Levels of a cored logarithmic potential, bounded by its classical partition function

In the continuum in three dimensions, H = −∇² + V(r) (ħ = 1, mass ½), with V(r) = 0.5 ln(1 + r²). Bound the lowest level E for ℓ = 0, 1, 2, 3, 6, 9 and 10, from integrals of the Boltzmann factor e^(−tV). Errors, in brackets, are relative to the kinetic energy.

Bounds are rounded outwards (lower ones down, upper ones up). Errors come from the printed numbers, unless stated otherwise.

Dividing out r^ℓ makes each of these levels a ground state in D = 3 + 2ℓ dimensions. There the classical partition function is Z = cJ/t^(D/2), with J = ∫r^(D−1) e^(−tV) dr and c = 2^(1−D)/Γ(D/2). Golden–Thompson gives e^(−tE) ≤ Z for every t (Symanzik's bound). One can instead bound the kinetic energy by the density's entropy (log-Sobolev), and then use Gibbs' variational principle. That raises the bound to E ≥ (D ln(e/2) − ln Z)/t, which is exact for an oscillator. For comparison, Hardy's inequality gives E ≥ min[V + 0.25(D − 2)²/r²]. From above, ψ = e^(−tV/2) has the energy ⟨V⟩ + 0.25t²⟨V′²⟩, where V′ = r/(1 + r²). Integrals are enclosed in interval arithmetic, and errors are measured from the middle of a validated node count's interval.

For ℓ = 0, D = 3, c = 1/(2√π) and 1.2246 < E < 1.2247, with a kinetic energy near 0.380.
- Hardy's inequality gives the minimum of V + 0.25/r², at r ≈ 1.0, so E ≥ 0.596 (165%).
- Symanzik, at t = 5: J ≈ 0.3333 and ln Z ≈ −4.778, so E ≥ 0.955 (71%).
- Log-Sobolev, at t = 4.5: J ≈ 0.47926, so tE is at least about 0.9206 + 4.2571, and E ≥ 1.150 (20%). Numerically, Gibbs' step causes 85% of the unrounded error.
- The trial state, at t = 4.4: ⟨V⟩ ≈ 0.8822 and ⟨V′²⟩ ≈ 0.149148, so E ≤ 1.605 (100%).

The log-Sobolev bound in the other sectors:
ℓ | c | t | J | ln Z | lower
1 | 1/(12√π) | 6.3 | 0.39898 | −8.5775 | 1.605 (22%)
2 | 1/(120√π) | 8.1 | 0.42018 | −13.5485 | 1.937 (22%)
3 | 1/(1680√π) | 10 | 0.42951 | −19.2057 | 2.196 (22%)
6 | 1/(17297280√π) | 16 | 0.32904 | −39.1444 | 2.734 (19%)
9 | 1/(670442572800√π) | 22 | 0.27677 | −61.5441 | 3.090 (17%)
10 | 1/(28158588057600√π) | 24 | 0.26419 | −69.4199 | 3.186 (16%)

The other two lower bounds, the trial state's upper bound, and the true level with its uncertified kinetic energy:
ℓ | Hardy | Symanzik | trial state | E between | ⟨T⟩
1 | 1.344 (80%) | 1.366 (75%) | 2.375 (150%) | 1.7023 and 1.7024 | 0.448
2 | 1.800 (51%) | 1.677 (77%) | 2.995 (201%) | 2.0419 and 2.0420 | 0.473
3 | 2.118 (38%) | 1.920 (79%) | 3.52 (252%) | 2.3003 and 2.3004 | 0.484
6 | 2.724 (21%) | 2.446 (77%) | 4.74 (386%) | 2.8271 and 2.8272 | 0.495
9 | 3.100 (15%) | 2.797 (76%) | 5.81 (531%) | 3.1723 and 3.1724 | 0.497
10 | 3.200 (13%) | 2.892 (75%) | 6.15 (579%) | 3.2653 and 3.2654 | 0.498

Hardy beats Symanzik for ℓ = 2, 3, 6, 9 and 10, and also beats log-Sobolev for ℓ = 9 and 10.